Bound states of a waveguide link with two leads

· A ·
B C D
↓ · ↓

The lettered columns are 2, 3 and 3 wide, and the rows, from the top, 3 and 3 high. Each arrow continues its row or column to infinity. With hard walls, bound the eigenvalues λₙ of −∇² below the continuum.

Bounds are rounded outwards (lower ones down, upper ones up). Gaps and binding energies come from the printed numbers.

The leads are 2 and 3 wide, so the continuum's edge is π²/9 = 1.096623. Cutting off the leads and separating these pieces, with Neumann conditions on all sides that aren't entirely wall, can only lower any level that lies below the edge:

piece | size | hard on | levels/π²
A | 3×3 | left, right, top | too high: (1/3)² + (1/6)² = 5/36
BCD | 8×3 | left, right | (1/8)² + 0 = 1/64; (1/4)² + 0 = 1/16; too high: (1/8)² + (1/3)² = 73/576

With two values below 1/9, at most two levels lie there. Hard walls around BCD give 73/576, too high to show binding.

Cut each lead off. A hard wall at the cut raises the levels. A Robin wall with the coefficient κ = √(t − ε), where t is that lead's threshold, can only lower any level that lies below the energy ε. With ε at the edge, finite elements (Lehmann–Goerisch from below, Ritz from above) bracket the count:

lead kept, in widths | Robin levels ≥ | hard levels ≤ | count | time
0 | 0.7995, 1.147 | 0.9198, 1.622 | 1 | 0.2 s
1/2 | 0.8509, 1.137 | 0.8723, 1.304 | 1 | 0.3 s
3/2 | 0.8603, 1.118 | 0.8616, 1.183 | 1 | 0.3 s

Putting ε at the level gives the lower bound below, and trial tails that decay at the rate κ give the upper one. Binding is the edge minus the upper bound.

n | widest lead's κ | lower | upper | binding/edge | gap/binding
1 | 0.4853 | 0.860975 | 0.860993 | 21.5% | 0.0076%

So exactly one level lies below the edge. The maps give the trial probabilities in percent (uncertified).

n = 1, with 5% in the leads:
 · 11  ·
 5 57 22